Error bounds on the π population of C6 in phosphinine

Phosphinine, C₅H₅P, is the planar ring P–CH–CH–CH–CH–CH, numbered 1 to 6 in that order. The ring atoms lie on a circle in the yz plane, with z pointing from its centre to P1 and numbers increasing from +z towards +y, and outside bonds are radial. Its bonds, and their symmetric copies, are P1–C2 = 1.74, C2–C3 = 1.40, C3–C4 = 1.40 and C–H = 1.09 Å. Ĥ is the Coulomb Hamiltonian of 6 π electrons (44 more are frozen) in 6 orbitals: π₁² π₂² π₃² of Hartree–Fock (RHF) in cc-pVDZ, and the 3 virtual π combinations closest to the STO-3G space. Its rounded integrals define a finite-basis problem, not the continuum one. Energies are in mEh, with totals counted from E(RHF) = −532.973 Eh. The Fock levels are π₁ −491 (23% on C4), π₂ −358 (27% each on C2 and C6), π₃ −318 (39% on P1), π₄ 169 (44% on P1), π₅ 222 (27% each on C3 and C5) and π₆ 414 (26% on C4). Percentages are uncertified weights of orbitals on atoms and, below, of vectors in excitations i → a of the RHF determinant (only the largest are listed).

ψ is the lowest of 95 ¹A₁ states (in C₂v), and A is the π population of C6, the number of electrons in its atomic orbital, averaged over its C₂v images. Operators are projected on these states. Atomic orbitals are the valence STO-3G functions, projected on the active orbitals and Löwdin-orthogonalized. Enclose ⟨A⟩ in ψ from the means E, a and standard deviations σ, Δ of Ĥ, A in trial states φ: the normalized Møller–Plesset wavefunctions through a given order. A sharp floor under the second level may be used. Bounds are rounded outwards. Widths are taken from the printed bounds; other table entries, intermediate steps and diagnostics use unrounded values.

As an exception, ratios quoted in the text come from the printed numbers. Bounds on sin θ and the margin after ± are rounded up, and the worst-case cos θ down.

The one-electron matrix of A has the rounded eigenvalues 0 (×4), 0.5 (×2). Filling the unrounded ones from either end with 3 pairs gives A₋ = 0 ≤ A ≤ A₊ = 2. Shell by shell, RHF gives 2×0.1393 (π₁) + 2×0.2730 (π₂) + 2×0.1113 (π₃) ≈ 1.047. The determinant's Δ² = 2×0.249² (π₂ → π₅) + 2×0.135² (π₁ → π₄) + 2×0.128² (π₁ → π₆) + 2×0.121² (π₃ → π₄) + 2×0.115² (π₃ → π₆) ≈ 0.499², and its σ² = 213² is 18% π₂ π₃ → π₄ π₅, 15% π₁ π₂ → π₅ π₆ and 13% π₂² → π₅². The second ¹A₁ level (42% π₃ → π₄), rounded down, is β = 261. A verified Cholesky factorization of Ĥ − β plus a rank-one term proves that only ψ lies below it (this step needs the whole matrix, and is not timed below).

Write ψ = φ cos θ + χ sin θ, with χ ⊥ φ. Any admixture of levels above β adds to the spread of φ's energy, so (Temple, Eckart) tan θ ≤ σ/(β − E), which for order 1 is 94.27/(261 + 48.7): at worst, sin θ = 0.2912 and cos θ = 0.9566. If B ⪰ 0 has mean b in φ, Cauchy–Schwarz gives ⟨B⟩ ≥ ⟨ψ|B|φ⟩²/b ≥ (b cos θ − Δ sin θ)²/b for a positive bracket (Weinhold). Here a = 1.046 and Δ = 0.4683. For B = A the bracket is 1.046×0.9566 − 0.4683×0.2912 = 0.864, so ⟨A⟩ ≥ 0.864²/1.046 ≈ 0.71. For B = 2 − A the bracket is 0.954×0.9566 − 0.4683×0.2912 = 0.776, so ⟨A⟩ ≤ 2 − 0.776²/0.954 ≈ 1.37. Without Δ, the bound a ± (A₊ − A₋) sin θ = 1.046 ± 0.583 is 1.8 times as wide.

The same steps for each trial state, with the milliseconds taken to find it, give:
φ | dimension | ms | E | σ | a | Δ | sin θ ≤ | lower | upper
RHF | 1 | <0.1 | 0.0 | 213 | 1.047 | 0.499 | 0.632 | 0.23 | 1.82
order 1 | 31 | <0.1 | −48.7 | 94.3 | 1.046 | 0.468 | 0.292 | 0.71 | 1.37
order 2 | 89 | 0.1 | −58.8 | 53.3 | 1.043 | 0.450 | 0.165 | 0.87 | 1.21
order 3 | 95 | 0.2 | −61.9 | 31.2 | 1.040 | 0.439 | 0.0961 | 0.94 | 1.14
order 4 | 95 | 0.2 | −63.0 | 17.9 | 1.039 | 0.434 | 0.0552 | 0.98 | 1.09
order 6 | 95 | 0.3 | −63.4 | 5.44 | 1.038 | 0.429 | 0.0168 | 1.022 | 1.053
order 8 | 95 | 0.3 | −63.4 | 1.42 | 1.0372 | 0.427 | 0.00439 | 1.0334 | 1.0410

The RHF value, 1.04722, is first excluded by order 8, and that proves that correlation in this space lowers ⟨A⟩ by 0.0062 to 0.0139. The width at order 8 is 76% of 0.0100, the distance from RHF's 1.0472 to the uncertified true 1.0372.

Diagonalization (uncertified) gives E₀ = −63.42 and ⟨A⟩ = 1.03721, and locates the slack. For some of the trial states, the table compares the bound on sin θ that an exact E₀ would allow with the true value, and then shows what the error χ is made of and how much it changes ⟨A⟩:
φ | E − E₀ | Eckart's √((E − E₀)/(β − E₀)) | true sin θ | χ | unsigned cosine of χ and (A − a)φ | linear term, sin 2θ ⟨χ, Aφ⟩ | ⟨A⟩ − a
order 1 | 15 | 0.22 | 0.16 | 86% doubles | 0.058 | −0.0087 | −0.0091
order 2 | 4.6 | 0.12 | 0.092 | 79% doubles | 0.068 | −0.0056 | −0.0057
order 3 | 1.5 | 0.068 | 0.051 | 73% doubles | 0.071 | −0.0032 | −0.0032
order 4 | 0.45 | 0.038 | 0.028 | 67% doubles | 0.069 | −0.0016 | −0.0017
order 6 | 0.034 | 0.011 | 0.0071 | 53% doubles | 0.056 | −0.00034 | −0.00034

At order 2, the bound on sin θ is 1.8 times the truth: it allows for an error only 324 above E₀, while the root-mean-square excitation is 582. For order 2, (A − a)φ is 96% singles and χ mainly doubles, and taking the two as parallel overstates the linear term 15-fold.

With order 8's sin θ ≤ 0.00439, the same quantity at some other places (* averaged over equivalent places) is bounded too:
place | range | RHF | a | Δ | lower | upper
P1 | [0, 2] | 0.989 | 0.995 | 0.596 | 0.989 | 1.001
C3* | [0, 2] | 0.9463 | 0.9581 | 0.433 | 0.9542 | 0.9620
C4 | [0, 2] | 1.024 | 1.014 | 0.604 | 1.008 | 1.020

This proves the order C3 < P1 < C4 < C6.